Frustrating spins 1/2 on a 7-site fragment of the face-centred cubic lattice

All 7 sites have spin s = 1/2. H = Σ J Sᵢ·Sⱼ over 10 bonds:
J = 1 on 1–7, 2–4, 2–7, 3–4, 3–7, 4–5, 4–6
J = x on 1–2, 1–3, 4–7
As x rises from 0, bound the first point x* at which the ground state's total spin changes.

Bounds are rounded outwards (lower ones down, upper ones up), and the intercepts and slopes of the states' lines are rounded up. Percentages come from the printed bounds.

Write H = A + xB. For x ≤ 0, Lieb–Mattis applies to the sublattices {1,2,3,5,6} and {4,7}, of spins 5×1/2 = 5/2 and 2×1/2 = 1, so S = 3/2. Let E be the lowest energy with S = 3/2, and F that of the other 3 sectors. Certified diagonalization (<0.1 s) gives, at x = 0:
S | multiplets | energy ≥ | slope ⟨B⟩ ≤
1/2 | 14 | −2.374 | 0.235
3/2 | 14 | −2.700 | 0.653
5/2 | 6 | −0.907 | 0.578
7/2 | 1 | 1.749 | 0.751

Split B into solvable pieces, with S(…) summing spins:
  S₁·S(2,3) ≥ −(1/2)×(1 + 1) = −1
  S₄·S₇ ≥ −(1/2)×(1/2 + 1) = −0.75
So B ≥ −1 − 0.75 = −1.75. By Weyl, F ≥ −2.374 − 1.75x while E's state at x = 0 gives E ≤ −2.699 + 0.653x, so x* ≥ 0.325/2.403 ≥ 0.135.

E and F are concave, so they lie above their chords and below their states' lines ⟨A⟩ + x⟨B⟩. The spin holds while one of E's lines is under F's chords, and has changed once one of F's lines is under E's chords. A coarse scan first finds the spin changed at x = 0.5, so start there.
x = 0.5: E ≥ −2.393 with line −2.667 + 0.549x, and F ≥ −2.485 (S = 1/2) with line −2.185 − 0.597x.
  −2.667 + 0.549x minus F's chord is −0.293 at 0 and 0.0925 at 0.5, so x* ≥ 0.5×0.293/0.3855 ≥ 0.380.
  −2.185 − 0.597x minus E's chord is 0.515 at 0 and −0.0905 at 0.5, so x* ≤ 0.5×0.515/0.6055 ≤ 0.426.
x = 0.4: E ≥ −2.45 with line −2.684 + 0.586x, and F ≥ −2.43 (S = 1/2) with line −2.232 − 0.491x.
  [0, 0.4] is safe: at worst, at 0.4, −2.449 < −2.430.
  −2.684 + 0.586x minus F's chord is −0.0196 at 0.4 and 0.094 at 0.5, so x* ≥ 0.4 + 0.1×0.0196/0.1136 ≥ 0.4172.
  −2.232 − 0.491x minus E's chord is 0.0216 at 0.4 and −0.0845 at 0.5, so x* ≤ 0.4 + 0.1×0.0216/0.1061 ≤ 0.4204.
x = 0.422: E ≥ −2.437 with line −2.6813 + 0.5792x, and F ≥ −2.4405 (S = 1/2) with line −2.2218 − 0.5179x.
  −2.6813 + 0.5792x minus F's chord is −0.01962 at 0.4 and 0.0036224 at 0.422, so x* ≥ 0.4 + 0.022×0.01962/0.0232424 ≥ 0.4185.
  −2.2218 − 0.5179x minus E's chord is 0.02104 at 0.4 and −0.0033538 at 0.422, so x* ≤ 0.4 + 0.022×0.02104/0.0243938 ≤ 0.4190.

So 0.4185 ≤ x* ≤ 0.4190. The width is 0.12% of the lower end, and Weyl's bound reached 32% of that end. To first order in x, S = 1/2 would cross at (−2.374 + 2.7)/(0.653 − 0.235) ≈ 0.780. Classical spins start to cant near 0.310. Further diagonalization finds a ground state with S = 1/2 at x = 0.42, 0.5, 1, 1.5 and 2; S = 3/2 at x = 3, 5 and 10.